Choosing operators to bound an ionization energy: two empty orbitals and three lone pairs of formic anhydride with its C4–O5 bond stretched to 2.95 Å

Formic anhydride (C₂H₂O₃, SMILES O=COC=O, with its heavy atoms numbered from the left), with its C4–O5 bond stretched from 1.18 to 2.95 Å. It lies in the xy plane. We keep 6 electrons in 5 localized RHF/6-31G orbitals, and freeze the other 32. Filled in the mean field: 1 = s(O5), 2 = sp(C4), 3 = pz(O5). Empty: 4 = pz(C4), 5 = p(O5).

Let a_p and b_p remove an up and a down electron from orbital p, and E_pq = a_p†a_q + b_p†b_q. Then H = Σ h_pq E_pq + ½ Σ (pq|rs) (E_pq E_rs − δ_qr E_ps) is defined by these rounded integrals, with h_pq = h_qp and (pq|rs) = (qp|rs) = (rs|pq). Any others are set to zero. That can drop small repulsion integrals, apart from their mean field, which we add to h. With that and the rounding, this H is only a model of the active space. Energies are in millihartree.
h11 = −3816, h22 = −2013, h33 = −3141, h44 = −1561, h55 = −3144, h12 = −22, h15 = −61, h25 = −135, h34 = 20
(11|11) = 795, (11|22) = 217, (11|33) = 769, (11|44) = 173, (11|55) = 764, (22|22) = 659, (22|33) = 214, (22|44) = 530, (22|55) = 234, (33|33) = 800, (33|44) = 171, (33|55) = 716, (44|44) = 582, (44|55) = 184, (55|55) = 790
(12|12) = 2, (13|13) = 157, (15|15) = 155, (24|24) = 72, (25|25) = 14, (35|35) = 40
(11|15) = −2, (11|25) = 54, (11|34) = −9, (22|15) = 30, (22|25) = −56, (22|34) = 3, (33|15) = 2, (33|25) = 50, (33|34) = −10, (44|12) = −2, (44|15) = 20, (44|25) = −47, (44|34) = 4, (55|15) = 5, (55|25) = 55, (55|34) = −8
(12|15) = 15, (13|14) = −3, (13|24) = 3, (13|35) = 2, (23|35) = 4, (24|45) = −9

Let E₁ be the lowest energy of this finite-basis H for 6 electrons with total spin 0 (sector 1), and E₂ that for 5 electrons with total spin 1/2 (sector 2), in the same orbitals. To bound E₂ − E₁ we need both energies from both sides. ⟨H⟩ is linear in the moments γ_pq = ⟨E_pq⟩ and Γ(pq|rs) = ⟨E_pq E_rs⟩ − δ_qr γ_ps, the spin-free one- and two-electron reduced density matrices (RDMs). As H is real, we can take the state to be real, with γ_pq = γ_qp and Γ(pq|rs) = Γ(rs|pq) = Γ(qp|sr). Minimizing ⟨H⟩ over all values of the moments that meet a chosen set of necessary conditions is a semidefinite program, and gives a lower bound (the variational 2-RDM method, or bootstrap).

Our operators are the excitations E_pq, the triplet excitations M_pq = √6 b_p†a_q, the singlet pairs S_pq = b_q a_p + b_p a_q, the triplet pairs T_pq = √6 a_q a_p, the hole pairs S† and T†, and c_p = √2 a_p and c†. The square roots only clear fractions. Averaging a state over all directions of its spin leaves γ and Γ unchanged, so we always do so, for trial states too. Then γ and Γ determine the averages of our operators' products. Normal ordering gives
⟨E_pq†E_rs⟩ = δ_pr γ_qs + Γ(qp|rs)
⟨S_pq†S_rs⟩ = Γ(pr|qs) + Γ(ps|qr)
⟨T_pq†T_rs⟩ = Γ(pr|qs) − Γ(ps|qr)
For holes, add 2δ_pq w_rs + 2δ_rs w_pq − δ_ps w_rq − δ_rq w_ps to each Γ(pq|rs), where w = δ − γ.

The N-representability conditions that we impose are:
- Sum rules, two for the number of electrons and one for the total spin: in sector 1, Σ γ_pp = 6, Σ_r Γ(pq|rr) = 5γ_pq and Σ_r Γ(pr|rq) = −γ_pq, and in sector 2, Σ γ_pp = 5, Σ_r Γ(pq|rr) = 4γ_pq and Σ Γ(pq|qp) = −4.
- Box bounds: 0 ≤ γ_pp ≤ 2, 0 ≤ Γ(pp|qq) ≤ 4, and any other γ is within ±1 and Γ within ±2.
- ⟨A†A⟩ ≥ 0 for each single operator A above.
- The square O†O has ⟨O†O⟩ ≥ 0 for every real combination O of the operators in a chosen basis, so that their moment matrix ⟨A†B⟩ is positive semidefinite. It has a block for each type of operator, and the constant 1 counts as type E. Complete blocks give the P (S, T), Q (S†, T†) and G (E, M) conditions.

This H is small enough to diagonalize, so we do that first. To make a trial state for each sector, we take the main kets of its exact lowest state, and optimize and round their amplitudes. Each trial state, which we don't normalize, gives an upper bound. In its kets, pq creates the singlet pair a_p†b_q† + a_q†b_p†, pp creates a_p†b_p†, and a lone p creates a_p†.
ψ₁ = 50|11 25 34⟩ + 25|11 24 35⟩ + 14|11 22 34⟩ − 3|11 34 55⟩ + 2|11 25 33⟩ − |15 22 34⟩
Its energy is U₁ ≈ −11250.813. The orbitals hold 2.00, 1.05, 1.00, 1.00 and 0.95 electrons.

ψ₂ = 10|11 25 3⟩ + 5|11 22 3⟩ + 5|11 35 2⟩ − |11 55 3⟩
Its energy is U₂ ≈ −10848.222. The orbitals hold 2.00, 1.14, 1.00, 0.00 and 0.86 electrons. We also solve each sector with complete blocks beforehand, and use those bounds and the exact energies to decide when to stop.

Each sector's gap is its U minus its lower bound, a gain is a rise of that bound, and the window on E₂ − E₁ is the sum of the two gaps. We use one basis for both sectors. We start with the operators that come nearest to annihilating ψ₁:
Block E: E12, E13, E14, E15, E24, E35, E42, E53
Block M: M11, M12, M13, M14, M15
Block S: S22, S24, S33, S35, S44, S55
Block S†: all but S23†, S25†, S34† and S45†
Block T: T25, T34, T45
Block T†: T12†, T13†, T14†, T15†
Block c†: c1†
The bounds are then −13168 and −12453.

At each step we look for single operators or groups of up to three that would rule out either sector's minimizer, and shortlist them by cheap estimates that use the trial states. We try each candidate by solving both sectors again, and keep the one that narrows the window most per operator. Those that we show or work through are picked afterwards: the winner, the best for each sector alone, and a sample that favours the better ones. We give each with the lowest eigenvalue that its block would have at each sector's minimizer. It can gain only where that is negative. Choices are made before rounding, and ties or very near ties are broken arbitrarily. Gains, losses and computed bounds follow from the rounded gaps, so a very small gain or loss shows as zero. Moments, matrix entries, weights and other diagnostics are each rounded from unrounded values, so they can disagree in the last digits, or show as zero when small. Numbers are computed in floating point unless they are called proved. Proved bounds are rounded outwards, and their differences come from the printed numbers. By the minimizer we mean the optimal moments, taken near their analytic centre if they aren't unique.

The dual solution is a certificate: it writes ⟨H⟩ as the bound plus nonnegative terms, such as weighted squares. A term's slack is its value in ψ, so the slacks add up to the gap and show where the bound, or ψ, falls short. In a tight certificate, an operator's square can therefore have a large weight only if the operator nearly annihilates ψ. A certificate's split into squares isn't unique, so squares that we quote in different places can come from different splits.

Step 1. The gaps are 1917 and 1605. We try 24 candidates, and show 6.
The minimizer in sector 2 has Γ(23|53) = −2 (0.00 in ψ₂; coefficient 8 in ⟨H⟩, counting every term with this moment), Γ(22|25) = 2 (0.43 in ψ₂; coefficient −112 in ⟨H⟩), Γ(22|22) = 0, Γ(22|55) = 0.77, Γ(23|23) = 0, Γ(25|52) = −0.42 and Γ(33|33) = 0. For O = S25 − 0.7 S22 + 0.7 S33,
⟨O†O⟩ = [Γ(22|55) + Γ(25|52)] + 0.98Γ(22|22) + 0.98Γ(33|33) − 2.8Γ(22|25) + 2.8Γ(23|53) − 1.96Γ(23|23) = 0.35 + 0.00 + 0.00 − 5.60 − 5.60 + 0.00 = −10.85, against 0.4 in ψ₂.
add | eigenvalue in sector 1 | in sector 2 | gain in sector 1 | in sector 2
E22, E33, E52 | −3.2 | −3.7 | 515 | 461
E25, E33, E44 | −4.4 | −3.4 | 420 | 397
E45 | −1.6 | −2.4 | 44 | 54
M31 | −4.7 | −4.7 | 12 | 11
S25 | −7.5 | −7.8 | 483 | 488
S25† | −8.8 | −8.9 | 544 | 449
We keep S25†, which puts a singlet pair into sp(C4) and p(O5). To see why S55† and S25† go together, note that S55†|11 22 34⟩ = −S25†|11 25 34⟩. These kets have amplitudes 14 and 50 in ψ₁, so they cancel in S55† + 0.28 S25†. Its square averages to 0.013 in ψ₁, against 0.20 for S55† alone. The new certificate in sector 1 has S25† in the square of S22† − 0.54 S55† − 0.35 S25† − 0.21 S11† + …, with weight 102, and its cross terms with S25† supply 78 of the coefficient 110 of Γ(25|55) in ⟨H⟩.

Step 2. The gaps are 1373 and 1156. We try 28 candidates, and show 8.
Sector 2. Slack in each block or other part of the certificate, leaving out any that rounds to zero: box bounds 815, single operators 223, E 2, S 16, S† 100.
Sector 2. Terms with most slack, taking at most one from each block: 170(2 − Γ(25|44)) has 340; the square of T35 with weight 72 has 123.
The minimizer in sector 2 has Γ(25|33) = −2 (0.34 in ψ₂; coefficient 100 in ⟨H⟩) and Γ(22|25) = 1.25 (0.43 in ψ₂; coefficient −112 in ⟨H⟩). For A = E25, B = E22 and C = E33,
⟨A†A⟩ = γ55 + Γ(25|52) = 0.24
⟨A†B⟩ = γ25 + Γ(22|25) = 2.25, ⟨B†B⟩ = γ22 + Γ(22|22) = 0.94
⟨A†C⟩ = Γ(25|33) = −2, ⟨B†C⟩ = Γ(22|33) = 1.24, ⟨C†C⟩ = γ33 + Γ(33|33) = 1
So O = A − 0.8B + 0.7C has ⟨O†O⟩ = −6.5, against 0.67 in ψ₂.
add | eigenvalue 1 | eigenvalue 2 | gain 1 | gain 2
E22, E25, E33 | −2.0 | −4.2 | 444 | 369
E44 | −1.8 | −2.1 | 72 | 35
M25, M33, M34 | −8.2 | −7.0 | 167 | 58
M32, M35 | −4.7 | −8.3 | 181 | 127
S23 | −3.6 | −3.9 | 101 | 32
S23† | −4.5 | −4.6 | 149 | 32
T45† | −3.9 | −0.041 | 37 | 0
c2†, c5† | −0.62 | −1.1 | 45 | 77
We keep E22, E25 and E33.

Step 3. The gaps are 929 and 787. We try 25 candidates, and show 10.
Sector 2. Slack by part: box bounds 400, single operators 121, E 103, S 34, S† 129.
The minimizer in sector 2 has Γ(25|44) = 2 (0.00 in ψ₂; coefficient −94 in ⟨H⟩), γ44 = 1, γ55 = 0.69, Γ(25|52) = 0.20 and Γ(44|44) = 0. For O = E25 − E44,
⟨O†O⟩ = [γ55 + Γ(25|52)] + [γ44 + Γ(44|44)] − 2Γ(25|44) = 0.89 + 1.00 − 4.00 = −2.11, against 1.3 in ψ₂.
add | eigenvalue 1 | eigenvalue 2 | gain 1 | gain 2
1 | −0.21 | −0.36 | 27 | 18
E44 | −1.4 | −1.9 | 323 | 233
E44, E52, E55 | −2.3 | −3.9 | 749 | 572
E55 | −1.1 | −1.2 | 159 | 196
M31 | −4.7 | −4.7 | 11 | 10
M33, M34, M43 | −7.2 | −7.5 | 51 | 42
M44, M52 | −3.5 | −5.1 | 55 | 69
M51 | −0.000001 | −2.1 | 0 | 29
S13 | 0 | −0.84 | 0 | 34
S25 | −0.43 | −1.7 | 7 | 23
We keep E44, which counts the electrons in pz(C4). Note that E44|11 25 34⟩ = E33|11 25 34⟩. So this ket of ψ₁ is annihilated by E44 − E33. Its square averages to 0.004 in ψ₁, against 1.0 for E44 alone. The new certificate in sector 1 has E44 in the square of E33 − 0.67 E44 − 0.62 E22 + 0.33 E25 + …, with weight 174, and its cross terms with E44 supply −77 of the coefficient −94 of Γ(25|44) in ⟨H⟩.

Step 4. The gaps are 606 and 554. We try 23 candidates, and show 6.
Sector 1. Terms with most slack: the square of T24† with weight 105 has 200; the square of T35† with weight 40 has 81; 26(2 − Γ(24|45)) has 51.
Sector 1. The off-diagonal moments that lower the minimizer's energy most, relative to ψ₁, are Γ(11|25) = −1.98 (0.42 in ψ₁; coefficient 108 in ⟨H⟩), Γ(25|33) = −1.31 (0.21 in ψ₁; coefficient 100 in ⟨H⟩), Γ(25|55) = −1.29 (−0.06 in ψ₁; coefficient 110 in ⟨H⟩) and Γ(33|34) = 2 (0.04 in ψ₁; coefficient −20 in ⟨H⟩).
Sector 2. Terms with most slack: the square of M33 with weight 57 has 170; the square of E44 − 0.85 E33 − 0.82 E25 + 0.65 E12 + … with weight 34 has 78.
The minimizer in sector 2 has Γ(25|44) = 0.99 (0.00 in ψ₂; coefficient −94 in ⟨H⟩), γ25 = −0.49 (0.34 in ψ₂; coefficient −270 in ⟨H⟩), γ44 = 0.89 (0.00 in ψ₂), γ55 = 0.88, Γ(25|52) = 0.88 and Γ(44|44) = 0.00. For O = E44 − 0.6 E25 − 0.8,
⟨O†O⟩ = [γ44 + Γ(44|44)] + 0.36[γ55 + Γ(25|52)] + 0.64 − 1.2Γ(25|44) − 1.6γ44 + 0.96γ25 = 0.89 + 0.63 + 0.64 − 1.19 − 1.42 − 0.47 = −0.92, against 1.4 in ψ₂.
add | eigenvalue 1 | eigenvalue 2 | gain 1 | gain 2
1 | −0.36 | −0.62 | 422 | 321
E11 | −0.57 | −1.4 | 238 | 226
E43 | −2.9 | −3.3 | 54 | 58
E55 | −1.5 | −1.6 | 420 | 318
M33, M34 | −5.2 | −4.9 | 44 | 57
S13 | 0 | −0.65 | 0 | 24
We keep the constant.

Step 5. The gaps are 183.8 and 232.6. We try 22 candidates, and show 7.
Sector 2. Terms with most slack: 18(2 − Γ(24|45)) has 36; 15(2 − Γ(33|34)) has 30.
Sector 2. Off the diagonal, the energy is lowered most by Γ(11|25) = −0.92 (0.68 in ψ₂; coefficient 108 in ⟨H⟩), Γ(25|33) = −0.70 (0.34 in ψ₂; coefficient 100 in ⟨H⟩), Γ(25|44) = 0.59 (0.00 in ψ₂; coefficient −94 in ⟨H⟩) and Γ(25|55) = −0.46 (−0.09 in ψ₂; coefficient 110 in ⟨H⟩).
The minimizer in sector 2 has Γ(22|34) = −2 (0.00 in ψ₂; coefficient 6 in ⟨H⟩) and Γ(33|34) = 2 (0.00 in ψ₂; coefficient −20 in ⟨H⟩). For A = E34, B = E22 and C = E33,
⟨A†A⟩ = γ44 + Γ(34|43) = 0.13
⟨A†B⟩ = Γ(22|34) = −2, ⟨B†B⟩ = γ22 + Γ(22|22) = 1.10
⟨A†C⟩ = γ34 + Γ(33|34) = 2.00, ⟨B†C⟩ = Γ(22|33) = 0.98, ⟨C†C⟩ = γ33 + Γ(33|33) = 0.89
So O = A + 0.7B − 0.7C has ⟨O†O⟩ = −5.5, against 0.07 in ψ₂.
add | eigenvalue 1 | eigenvalue 2 | gain 1 | gain 2
E34 | −2.7 | −3.4 | 87.1 | 97.0
E34, E43, E55 | −4.8 | −5.4 | 90.9 | 98.8
E43 | −2.5 | −3.0 | 67.4 | 75.8
M25, M44 | −3.4 | −4.6 | 44.5 | 44.1
M33, M43 | −4.3 | −3.3 | 24.0 | 16.7
M41 | −4.5 | −3.8 | 11.4 | 11.0
S34† | −6.0 | −6.0 | 58.2 | 57.5
We keep E34, which moves an electron from pz(C4) to pz(O5). Since E34 takes an electron from the nearly empty pz(C4), it nearly annihilates ψ₂, and its square averages to about 0 there. The new certificate in sector 2 has E34 in the square of E44 + 0.92 E22 + 0.9 E34 − 0.17 E33 + …, with weight 13, and its cross terms with E34 supply −4.0 of the coefficient −20 of Γ(33|34) in ⟨H⟩.

Step 6. The gaps are 96.7 and 135.6. We try 22 candidates, and show 8.
Sector 1. Terms with most slack: 25(2 − Γ(24|45)) has 48; the square of E44 + 0.87 E22 − 0.3 E12 − 1.58 + … with weight 222 has 14.
The minimizer in sector 2 has Γ(24|45) = 2 (0.00 in ψ₂; coefficient −18 in ⟨H⟩), Γ(25|44) = 0.60 (0.00 in ψ₂; coefficient −94 in ⟨H⟩), Γ(22|44) = 0, Γ(24|42) = 0, Γ(44|55) = 0.18 and Γ(45|54) = −0.05. For O = S24 − S45,
⟨O†O⟩ = [Γ(22|44) + Γ(24|42)] + [Γ(44|55) + Γ(45|54)] − 2[Γ(24|45) + Γ(25|44)] = 0.00 + 0.13 − 5.20 = −5.07, against 0 in ψ₂.
add | eigenvalue 1 | eigenvalue 2 | gain 1 | gain 2
E31 | −1.6 | −1.5 | 11.6 | 11.3
E54 | −1.7 | −2.1 | 51.7 | 37.9
M25, M33, M44 | −4.2 | −6.0 | 46.3 | 61.4
S23 | −2.0 | −2.4 | 28.4 | 20.3
S45 | −2.1 | −2.5 | 57.9 | 46.4
S23† | −2.1 | −1.8 | 25.9 | 14.7
S45† | −1.9 | −2.1 | 52.4 | 35.4
T24 | −0.31 | −1.3 | 6.6 | 22.9
We keep S45, which takes a singlet pair from pz(C4) and p(O5). The new certificate in sector 1 has S45 in the square of S24 − 0.15 S45, with weight 85, and its cross terms with S45 supply −26 of the coefficient −94 of Γ(25|44) in ⟨H⟩.

Step 7. The gaps are 38.8 and 89.2. We try 26 candidates, and show 8.
Sector 2. Terms with most slack: the square of E44 + 0.78 E22 + 0.24 E15 − 1.12 + … with weight 334 has 28; the square of S22† + 0.38 S11† − 0.31 S25† + 0.22 S44† + … with weight 57 has 17; 8.0(2 + Γ(23|35)) has 13.
The minimizer in sector 2 has Γ(23|35) = −2 (−0.43 in ψ₂; coefficient 8 in ⟨H⟩), Γ(25|33) = −0.66 (0.34 in ψ₂; coefficient 100 in ⟨H⟩), Γ(22|33) = 0.98, Γ(23|32) = −0.39, Γ(33|55) = 0.83 and Γ(35|53) = −0.83. For O = S35 + 0.9 S23,
⟨O†O⟩ = [Γ(33|55) + Γ(35|53)] + 0.81[Γ(22|33) + Γ(23|32)] + 1.8[Γ(23|35) + Γ(25|33)] = 0.00 + 0.48 − 4.79 = −4.31, against 1.0 in ψ₂.
add | eigenvalue 1 | eigenvalue 2 | gain 1 | gain 2
E32 | −0.073 | −2.1 | 0.2 | 16.8
E41 | −1.6 | −1.3 | 11.9 | 11.7
M21 | −0.038 | −0.10 | 1.7 | 3.8
M25, M33 | −0.43 | −3.5 | 1.7 | 19.9
M33, M52 | −0.33 | −3.4 | 0.8 | 15.2
M41 | −4.7 | −3.8 | 11.5 | 11.0
S23 | −1.1 | −2.4 | 2.4 | 19.8
S34† | −3.8 | −3.6 | 16.8 | 12.2
We keep S34†, which puts a singlet pair into pz(O5) and pz(C4).

Step 8. The gaps are 22.01 and 77.0. We try 26 candidates, and show 6.
Sector 1. Slack by part: single operators 5.3, E 11.9, S 0.1, S† 4.7.
The minimizer in sector 2 has Γ(23|35) = −2 (−0.43 in ψ₂; coefficient 8 in ⟨H⟩), Γ(25|33) = −0.65 (0.34 in ψ₂; coefficient 100 in ⟨H⟩), Γ(22|33) = 0.99, Γ(23|32) = −0.39, Γ(33|55) = 0.83 and Γ(35|53) = −0.83. For O = S35 + 0.9 S23,
⟨O†O⟩ = [Γ(33|55) + Γ(35|53)] + 0.81[Γ(22|33) + Γ(23|32)] + 1.8[Γ(23|35) + Γ(25|33)] = 0.00 + 0.49 − 4.77 = −4.28, against 1.0 in ψ₂.
add | eigenvalue 1 | eigenvalue 2 | gain 1 | gain 2
E23 | −0.14 | −1.7 | 1.38 | 14.2
E52 | −0.027 | −0.25 | 2.33 | 15.3
M25, M33 | −0.10 | −3.5 | 1.05 | 19.7
M25, M34 | −1.6 | −0.42 | 6.33 | 4.0
S23 | −0.00010 | −2.4 | 0.00 | 19.8
T24 | 0 | −1.1 | 0.00 | 15.2
We keep S23, which takes a singlet pair from sp(C4) and pz(O5).

Step 9. The gaps are 22.01 and 57.2. We try 26 candidates, and show 10.
The minimizer in sector 2 has Γ(24|54) = 0.98 (0.00 in ψ₂; coefficient −18 in ⟨H⟩), Γ(22|55) = 0.94, Γ(25|52) = 0.86 and Γ(44|44) = 0.11. For O = S44 − 0.7 S25,
⟨O†O⟩ = 2Γ(44|44) + 0.49[Γ(22|55) + Γ(25|52)] − 2.8Γ(24|54) = 0.22 + 0.88 − 2.74 = −1.64, against 0.63 in ψ₂.
add | eigenvalue 1 | eigenvalue 2 | gain 1 | gain 2
E23, E54 | −1.1 | −0.74 | 6.35 | 6.7
E45 | −0.22 | −0.60 | 0.50 | 3.5
M25, M34 | −1.6 | −0.49 | 6.52 | 4.0
M33 | −0.055 | −0.013 | 0.53 | 0.0
S25 | −0.26 | −1.5 | 1.12 | 13.4
T24 | 0 | −1.0 | 0.00 | 9.2
T24, T35 | −1.8 | −1.2 | 2.91 | 10.7
T24† | −0.023 | −0.12 | 0.50 | 1.5
T25† | −0.15 | −0.26 | 1.15 | 2.6
c2† | −0.0033 | −0.013 | 0.42 | 0.7
We keep S25, which takes a singlet pair from sp(C4) and p(O5). The new certificate in sector 2 has S25 in the square of S55 − 0.63 S44 + 0.34 S25 − 0.26 S22 + …, with weight 15, and its cross terms with S25 supply −13 of the coefficient −18 of Γ(24|54) in ⟨H⟩.

Step 10. The gaps are 20.89 and 43.8. We try 27 candidates, and show 9.
Sector 1. Terms with most slack: the square of E22 + 0.98 E44 − 0.67 E25 − 1.67 + … with weight 12 has 8; the square of T25† with weight 8.4 has 4.0; the square of S22† + 0.65 S11† + 0.26 S55† − 0.21 S25† + … with weight 46 has 3.4.
The minimizer in sector 1 has Γ(25|43) = −1.84 (0.01 in ψ₁; coefficient 0 in ⟨H⟩) and Γ(23|45) = 1.84 (−0.01 in ψ₁; coefficient 0 in ⟨H⟩). For A = T24† and B = T35†,
⟨A†A⟩ = 6 − 3γ22 − 3γ44 + Γ(22|44) − Γ(24|42) = 1.91
⟨A†B⟩ = Γ(23|45) − Γ(25|43) = 3.68, ⟨B†B⟩ = 6 − 3γ33 − 3γ55 + Γ(33|55) − Γ(35|53) = 1.89
So O = A − B has ⟨O†O⟩ = −3.6, against 4.0 in ψ₁.
add | eigenvalue 1 | eigenvalue 2 | gain 1 | gain 2
E52 | −0.16 | −0.25 | 5.76 | 7.2
E54 | −0.10 | −0.29 | 0.33 | 2.1
E55 | −0.0079 | −0.021 | 0.25 | 0.7
M21 | −0.035 | −0.14 | 1.51 | 4.4
M25, M33, M34 | −1.8 | −0.77 | 8.60 | 5.1
M33 | −0.058 | −0.010 | 0.63 | 0.0
S15 | −0.00011 | −0.041 | 0.01 | 0.6
T24† | −0.023 | −0.15 | 0.62 | 1.2
T24†, T35† | −1.8 | −0.17 | 4.30 | 1.6
We keep E52, which moves an electron from sp(C4) to p(O5).

Step 11. The gaps are 15.13 and 36.6. We try 26 candidates, and show 11.
Sector 2. Slack by part: single operators 2.5, E 29.2, S 1.0, S† 3.9.
Sector 2. Terms with most slack: the square of E22 + 0.99 E44 + 0.28 E15 − 1.34 + … with weight 264 has 27.
The minimizer in sector 1 has Γ(23|42) = 0.65 (−0.04 in ψ₁; coefficient 0 in ⟨H⟩), Γ(23|32) = −0.36 (0.42 in ψ₁; coefficient 0 in ⟨H⟩), γ22 = 1.24, γ44 = 0.80, Γ(23|24) = 0.04, Γ(24|24) = −0.07 and Γ(24|42) = −0.79. For O = E24 + E42 − 0.7 E32,
⟨O†O⟩ = [γ44 + Γ(24|42)] + [γ22 + Γ(24|42)] + 0.49[γ22 + Γ(23|32)] + 2Γ(24|24) − 1.4Γ(23|24) − 1.4Γ(23|42) = 0.01 + 0.45 + 0.43 − 0.14 − 0.06 − 0.91 = −0.22, against 0.83 in ψ₁.
add | eigenvalue 1 | eigenvalue 2 | gain 1 | gain 2
E32 | −0.11 | −0.11 | 0.52 | 0.2
E43 | −0.39 | −0.13 | 2.69 | 1.5
M21 | −0.049 | −0.18 | 1.83 | 4.9
M22, M25, M34 | −1.4 | −0.70 | 4.53 | 5.0
M22, M55 | −0.27 | −0.73 | 1.55 | 4.7
M52 | −0.000032 | −0.058 | 0.00 | 0.5
S23† | −0.25 | −0.027 | 2.80 | 0.0
S45† | −0.13 | −0.017 | 0.41 | 0.0
T24† | −0.030 | −0.19 | 0.71 | 1.7
T24†, T35† | −1.1 | −0.23 | 2.70 | 2.0
c2† | −0.0053 | −0.026 | 0.62 | 1.0
We keep M21, which moves an electron from s(O5) to sp(C4) and flips its spin.

Step 12. The gaps are 13.30 and 31.7. We try 26 candidates, and show 6.
Sector 1. Slack by part: single operators 2.0, E 8.1, M 0.4, S 0.3, S† 1.6, T 0.9.
The minimizer in sector 1 has Γ(25|43) = −1.35 (0.01 in ψ₁; coefficient 0 in ⟨H⟩) and Γ(34|44) = −0.53 (0.00 in ψ₁; coefficient 8 in ⟨H⟩). For A = E44, B = E43, C = E33 and D = E52,
⟨A†A⟩ = γ44 + Γ(44|44) = 0.84
⟨A†B⟩ = γ34 + Γ(34|44) = −1.02, ⟨B†B⟩ = γ33 + Γ(34|43) = 1.85
⟨A†C⟩ = Γ(33|44) = 0.83, ⟨B†C⟩ = Γ(33|34) = −0.14, ⟨C†C⟩ = γ33 + Γ(33|33) = 1.21
⟨A†D⟩ = Γ(25|44) = 0.17, ⟨B†D⟩ = Γ(25|43) = −1.35, ⟨C†D⟩ = Γ(25|33) = 0.31, ⟨D†D⟩ = γ22 + Γ(25|52) = 1.81
So O = A + 0.7B − 0.6C + 0.5D has ⟨O†O⟩ = −0.63, against 1.4 in ψ₁.
add | eigenvalue 1 | eigenvalue 2 | gain 1 | gain 2
E43 | −0.47 | −0.10 | 3.47 | 1.3
E45 | −0.079 | −0.058 | 0.26 | 0.0
M51 | −0.0031 | −0.057 | 0.10 | 2.5
M54 | 0 | −0.061 | 0.00 | 0.0
S12 | −0.00019 | −0.047 | 0.00 | 0.0
S34 | −0.71 | −0.40 | 2.43 | 0.2
We keep E43, which moves an electron from pz(O5) to pz(C4).

Step 13. The gaps are 9.83 and 30.4. We try 28 candidates, and show 8.
The minimizer in sector 2 has Γ(35|45) = −0.38 (0.00 in ψ₂; coefficient 0 in ⟨H⟩), γ44 = 0.09, γ55 = 0.77, Γ(35|53) = −0.61 and Γ(45|54) = −0.03. For O = E54 + 0.9 E35,
⟨O†O⟩ = [γ44 + Γ(45|54)] + 0.81[γ55 + Γ(35|53)] + 1.8Γ(35|45) = 0.06 + 0.13 − 0.68 = −0.49, against 0.005 in ψ₂.
add | eigenvalue 1 | eigenvalue 2 | gain 1 | gain 2
E21 | −0.0010 | −0.0057 | 0.30 | 0.4
E23, E54 | −0.43 | −0.41 | 1.39 | 1.1
E54 | −0.084 | −0.30 | 0.23 | 0.3
M22, M55 | −0.032 | −0.45 | 0.07 | 1.2
M25, M34 | −0.72 | −0.30 | 0.86 | 0.6
M51 | −0.0050 | −0.056 | 0.18 | 2.6
S23† | −0.17 | −0.034 | 0.94 | 0.0
T25† | −0.072 | −0.30 | 0.14 | 0.4
We keep M51, which moves an electron from s(O5) to p(O5) and flips its spin.

Step 14. The gaps are 9.65 and 27.76. We try 27 candidates, and show 6.
The minimizer in sector 1 has Γ(23|45) = 1.01 (−0.01 in ψ₁; coefficient 0 in ⟨H⟩), Γ(23|32) = −0.35 (0.42 in ψ₁; coefficient 0 in ⟨H⟩), γ33 = 1.13, γ34 = 0.19, γ44 = 0.77, Γ(23|35) = −0.40, Γ(35|53) = −0.72, Γ(35|54) = −0.06 and Γ(45|54) = 0.06. For O = E23 − 0.9 E54 + 0.6 E53,
⟨O†O⟩ = [γ33 + Γ(23|32)] + 0.81[γ44 + Γ(45|54)] + 0.36[γ33 + Γ(35|53)] − 1.8Γ(23|45) + 1.2Γ(23|35) − 1.08[γ34 + Γ(35|54)] = 0.78 + 0.67 + 0.15 − 1.82 − 0.48 − 0.14 = −0.84, against 2.3 in ψ₁.
add | eigenvalue 1 | eigenvalue 2 | gain 1 | gain 2
E23 | −0.042 | −0.039 | 0.19 | 0.02
E23, E54 | −0.43 | −0.40 | 1.29 | 0.99
E45 | −0.039 | −0.031 | 0.04 | 0.01
E51 | −0.0012 | −0.0058 | 0.08 | 0.26
S15 | −0.00036 | −0.012 | 0.00 | 0.20
S23† | −0.18 | −0.031 | 0.92 | 0.01
We keep E23 and E54.

Step 15. The gaps are 8.36 and 26.77. We try 29 candidates, and show 10.
Sector 2. Slack by part: single operators 1.3, E 20.4, M 1.1, S 1.2, S† 2.8.
Sector 2. Terms with most slack: the square of E44 + 0.97 E22 − 0.22 E25 − 1.19 + … with weight 315 has 19.
Sector 2. Off the diagonal, the energy is lowered most by Γ(11|25) = 0.57 (0.68 in ψ₂; coefficient 108 in ⟨H⟩), Γ(15|15) = −0.06 (0.00 in ψ₂; coefficient 155 in ⟨H⟩), Γ(24|24) = −0.10 (0.00 in ψ₂; coefficient 72 in ⟨H⟩) and Γ(25|55) = −0.15 (−0.09 in ψ₂; coefficient 110 in ⟨H⟩).
The minimizer in sector 1 has Γ(11|44) = 1.55 (2.00 in ψ₁) and Γ(14|41) = −0.77 (−1.00 in ψ₁; coefficient 0 in ⟨H⟩). For A = T14†, B = T13† and C = T24†,
⟨A†A⟩ = 6 − 3γ11 − 3γ44 + Γ(11|44) − Γ(14|41) = 0.0014
⟨A†B⟩ = −3γ34 + Γ(11|34) − Γ(13|41) = 0.0010, ⟨B†B⟩ = 6 − 3γ11 − 3γ33 + Γ(11|33) − Γ(13|31) = 0.0007
⟨A†C⟩ = −3γ12 + Γ(12|44) − Γ(14|42) = −0.048, ⟨B†C⟩ = Γ(12|34) − Γ(14|32) = 0.001, ⟨C†C⟩ = 6 − 3γ22 − 3γ44 + Γ(22|44) − Γ(24|42) = 1.48
So O = A − 0.7B + 0.03C has ⟨O†O⟩ = −0.0012, against 0.00051 in ψ₁.
add | eigenvalue 1 | eigenvalue 2 | gain 1 | gain 2
E55 | −0.0025 | −0.010 | 0.02 | 0.17
M22, M55 | −0.0022 | −0.20 | 0.02 | 0.16
M25 | −0.00060 | −0.059 | 0.01 | 0.24
M25, M34 | −0.27 | −0.11 | 0.46 | 0.35
M25, M34, M52 | −0.43 | −0.18 | 0.65 | 0.51
M55 | −0.0022 | −0.0063 | 0.02 | 0.01
S23† | −0.074 | −0.0071 | 0.36 | 0.16
S45† | −0.0072 | −0.000028 | 0.12 | 0.00
T24† | −0.00084 | 0 | 0.01 | 0.00
T25† | −0.015 | −0.16 | 0.04 | 0.16
We keep S23†, which puts a singlet pair into sp(C4) and pz(O5).

Step 16. The gaps are 8.00 and 26.61. We try 29 candidates, and show 7.
Sector 1. Slack by part: E 5.3, M 0.2, S 0.2, S† 1.4, T 0.9.
Sector 1. Terms with most slack: the square of E13 + 0.69 E35 − 0.66 E23 + 0.65 E54 + … with weight 2.4 has 2.8; the square of S11† + 0.62 S22† − 0.22 S15† + 0.21 S55† + … with weight 62 has 1.2.
The minimizer in sector 1 has Γ(34|44) = −0.141 (0.00 in ψ₁; coefficient 8 in ⟨H⟩), Γ(33|44) = 0.63, Γ(34|43) = 0.63 and Γ(44|44) = 0.010. For O = S44 + 0.2 S34,
⟨O†O⟩ = 2Γ(44|44) + 0.04[Γ(33|44) + Γ(34|43)] + 0.8Γ(34|44) = 0.020 + 0.050 − 0.113 = −0.043, against 0.061 in ψ₁.
add | eigenvalue 1 | eigenvalue 2 | gain 1 | gain 2
E51 | −0.00079 | −0.0052 | 0.06 | 0.19
E55 | −0.0016 | −0.011 | 0.05 | 0.13
M25, M34 | −0.24 | −0.10 | 0.35 | 0.24
S34 | −0.068 | −0.084 | 0.81 | 0.06
T24, T35 | 0 | −0.074 | 0.00 | 0.30
T23† | −0.00082 | 0.0025 | 0.01 | 0.00
T25† | −0.0088 | −0.20 | 0.03 | 0.12
We keep S34, which takes a singlet pair from pz(O5) and pz(C4). The new certificate in sector 1 has S34 in the square of S44 + 0.16 S22 − 0.05 S25 + 0.03 S34 + …, with weight 80.

Step 17. The gaps are 7.19 and 26.55. We try 27 candidates, and show 7.
The minimizer in sector 2 has Γ(25|55) = −0.14 (−0.09 in ψ₂; coefficient 110 in ⟨H⟩) and Γ(15|55) = 0.05 (0.00 in ψ₂; coefficient 10 in ⟨H⟩). For A = S55, B = S25 and C = S15,
⟨A†A⟩ = 2Γ(55|55) = 0.052
⟨A†B⟩ = 2Γ(25|55) = −0.284, ⟨B†B⟩ = Γ(22|55) + Γ(25|52) = 1.55
⟨A†C⟩ = 2Γ(15|55) = 0.092, ⟨B†C⟩ = Γ(12|55) + Γ(15|52) = −0.02, ⟨C†C⟩ = Γ(11|55) + Γ(15|51) = 0.77
So O = A + 0.2B − 0.1C has ⟨O†O⟩ = −0.010, against 0.014 in ψ₂.
add | eigenvalue 1 | eigenvalue 2 | gain 1 | gain 2
E21 | −0.00072 | −0.0039 | 0.28 | 0.17
M25, M34 | −0.28 | −0.10 | 0.44 | 0.26
M25, M34, M43 | −0.41 | −0.12 | 0.61 | 0.29
M52 | 0 | −0.013 | 0.00 | 0.02
S15 | −0.00015 | −0.010 | 0.00 | 0.18
T24, T35 | −0.037 | −0.076 | 0.01 | 0.47
T25† | −0.0036 | −0.20 | 0.01 | 0.13
We keep E21, which moves an electron from s(O5) to sp(C4).

Step 18. The gaps are 6.91 and 26.38. We try 27 candidates, and show 7.
The minimizer in sector 2 has Γ(13|23) = 0.029 (0.000 in ψ₂; coefficient 0 in ⟨H⟩), Γ(11|22) = 2.47, Γ(12|21) = −1.23 and Γ(33|33) = 0. For O = S33 − 0.05 S12,
⟨O†O⟩ = 2Γ(33|33) + 0.0025[Γ(11|22) + Γ(12|21)] − 0.2Γ(13|23) = 0.0000 + 0.0031 − 0.0058 = −0.0027, against 0.0028 in ψ₂.
add | eigenvalue 1 | eigenvalue 2 | gain 1 | gain 2
M25, M34 | −0.27 | −0.10 | 0.41 | 0.25
M44 | −0.00019 | −0.00052 | 0.00 | 0.00
M52 | −0.000001 | −0.016 | 0.00 | 0.03
S12 | −0.00038 | −0.012 | 0.00 | 0.04
S14 | −0.00060 | −0.012 | 0.04 | 0.11
S45† | −0.017 | −0.00023 | 0.26 | 0.00
T25† | −0.011 | −0.20 | 0.03 | 0.46
We keep T25†, which puts a triplet pair into sp(C4) and p(O5).

With 21 operators added, the gaps are 6.88 and 25.92. We stop here, because little is left to gain in this way. Complete blocks would leave 4.96 and 24.01.

The sum-of-squares certificate for the conditions that we chose, rounded to rational numbers and verified in exact arithmetic, proves E₁ ≥ −11257.70. These are some of its main squares:
weight | operator | slack
406 | E22 + 0.89 E44 − 0.2 E25 − 1.87 + … | 0.3
270 | S11† + 0.15 S33† + 0.14 S55† − 0.05 S15† + … | 0.2
70 | S24 − 0.18 S45 − 0.04 S23 + … | 0.2
35 | S22† − 0.22 S25† + 0.14 S44† + 0.06 S55† + … | 1.3
Note that E44|11 25 34⟩ = |11 25 34⟩. So this ket of ψ₁ is annihilated by E44 − 1. Its square averages to 0.001 in ψ₁, against 1.0 for E44 alone.

The sum-of-squares certificate for the conditions that we chose, rounded to rational numbers and verified in exact arithmetic, proves E₂ ≥ −10874.15. These are some of its main squares:
weight | operator | slack
322 | E44 + 0.96 E22 − 0.22 E25 − 1.18 + … | 18.7
252 | S11† + 0.16 S33† + 0.15 S55† + 0.03 S25† + … | 1.5
66 | S22† − 0.16 S25† + 0.05 S44† + 0.03 S55† + … | 0.8
59 | S44 + 0.25 S22 − 0.07 S25 + … | 0.7
Since S11† puts an electron into the nearly full s(O5), it nearly annihilates ψ₂, and its square averages to about 0 there.

With the trial states, we have proved −11257.70 ≤ E₁ ≤ −11250.81 and −10874.15 ≤ E₂ ≤ −10848.22, and so 376.66 ≤ E₂ − E₁ ≤ 409.48. In particular, sector 1 is the lower. This holds for this rounded H, and is not a bound for the real molecule. Our earlier diagonalization gave E₂ − E₁ ≈ 399.90.